A lower bound worked in full for singlet nitroxyl (HNO) with O–N–H at 135°, (4e, 3o)

The model geometry, chosen for the singlet, is Cs, with these bond lengths in Å: N–O 1.19; N–H 1.07. Angle: H–N–O 109°. From there the angle O–N–H is set to 135°. H is the Coulomb Hamiltonian of 4 electrons in the 3 natural orbitals of a ¹A′ CASSCF/def2-SVP solution, with 6 inner orbitals (6 a′) kept full.

Orbitals (Cs labels; main atomic weights):
1 (a′): mixed; N 2s 33%, O 2s 27%, N 2p 20%
2 (a″): π(N–O); O 2p 57%, N 2p 43%
3 (a″): π*(N–O); N 2p 57%, O 2p 42%

With E_pq = Σ_σ a†_pσ a_qσ, and leaving out the constant energy of the nuclei and inner orbitals, H = Σ h_pq E_pq + ½ Σ (pq|rs)(E_pq E_rs − δ_qr E_ps). The integrals below, rounded to whole millihartrees (mEh), define this finite model, whose lower bounds say nothing about the continuum. Those not related to them by permutation symmetry are zero.
h₁₁ = −2376, h₂₂ = −2160, h₃₃ = −1849, h₂₃ = 93
(11|11) = 582, (22|22) = 585, (33|33) = 629, (11|22) = 512, (11|33) = 550, (22|33) = 592
(12|12) = 45, (13|13) = 74, (23|23) = 200
(11|23) = −13, (12|13) = 1, (22|23) = −56, (23|33) = −28

Enclose its lowest singlet energy E by a trial state and a certificate short enough to check.

Energy bounds are rounded outwards (lower ones down, upper ones up), and floors on eigenvalues are rounded down. Gaps come from the printed energies.

The determinant Φ with occupations |220⟩ has E₀ = 2h₁₁ + 2h₂₂ + (11|11) + (22|22) + 4(11|22) − 2(12|12) = −5947. These orthogonal functions have its spin:
E₃₂²Φ/2, with coupling to Φ (23|23) = 200, lies −2h₂₂ + 2h₃₃ − (22|22) + (33|33) − 4(11|22) + 4(11|33) + 2(12|12) − 2(13|13) = 760 above it
E₃₁²Φ/2, with coupling to Φ (13|13) = 74, lies −2h₁₁ + 2h₃₃ − (11|11) + (33|33) − 4(11|22) + 4(22|33) + 2(12|12) − 2(23|23) = 1111 above it
On Φ and these, H − E₀ has the lower triangle [0; 200, 760; 74, 45, 1111]. The coefficients 1, −0.24, −0.05 give E ≤ −5947 − 55.7665/1.0601 ≤ −5999.60. Full CI, which is numerically exact, gives E ≤ −5999.634, so the correlation energy E₀ − E is 52.634 mEh.

On 4 electrons, H is a sum over pairs of K = (h + h′)/3 + v, where h and h′ act on the pair's two electrons and v is their repulsion. A singlet has on average 3 singlet and 3 triplet pairs. Each costs at least K's lowest eigenvalue for its spin (the D condition). The normalized pair 11 has 2×(−2376)/3 + 582 = −1002.0, and 12 has (−2376 − 2160)/3 + 512 ± 45. Here are K's blocks, as rounded lower triangles, each with a floor on its eigenvalues that was proved by exact elimination.
Singlet 11, 22, 23, 33: [−1002.0; 45.0, −855.0; 1.4, −35.4, −544.3; 74.0, 200.0, 4.2, −603.7] ≥ −1016.7
Singlet 12, 13: [−955.0; 19.0, −784.3] ≥ −957.1
Triplet 12, 13: [−1045.0; 17.0, −932.3] ≥ −1047.6
Triplet 23: at least −944.4
So E ≥ −3×1016.7 − 3×1047.6 = −6192.9, a gap of 367% of the correlation energy.

Holes give the Q condition. The full shell has the Fock elements F₁₁ = −2376 + 582 + 2×512 − 45 + 2×550 − 74 = 211, F₂₂ = −2160 + 585 + 2×512 − 45 + 2×592 − 200 = 388, F₃₃ = −1849 + 629 + 2×550 − 74 + 2×592 − 200 = 790 and F₂₃ = −18, and the energy tr(h + F) = −4996. Its 2 holes have −F for h and the same repulsion, and form one singlet pair.
Singlet 11, 22, 23, 33: [160.00; 45.00, −191.00; 1.41, −53.74, −386.00; 74.00, 200.00, −14.14, −951.00] ≥ −1003.64
Singlet 12, 13: [−42.00; 6.00, −377.00] ≥ −377.11
So E ≥ −4996 − 1003.64 = −5999.64, which is exact but for rounding, since any state of one pair is allowed.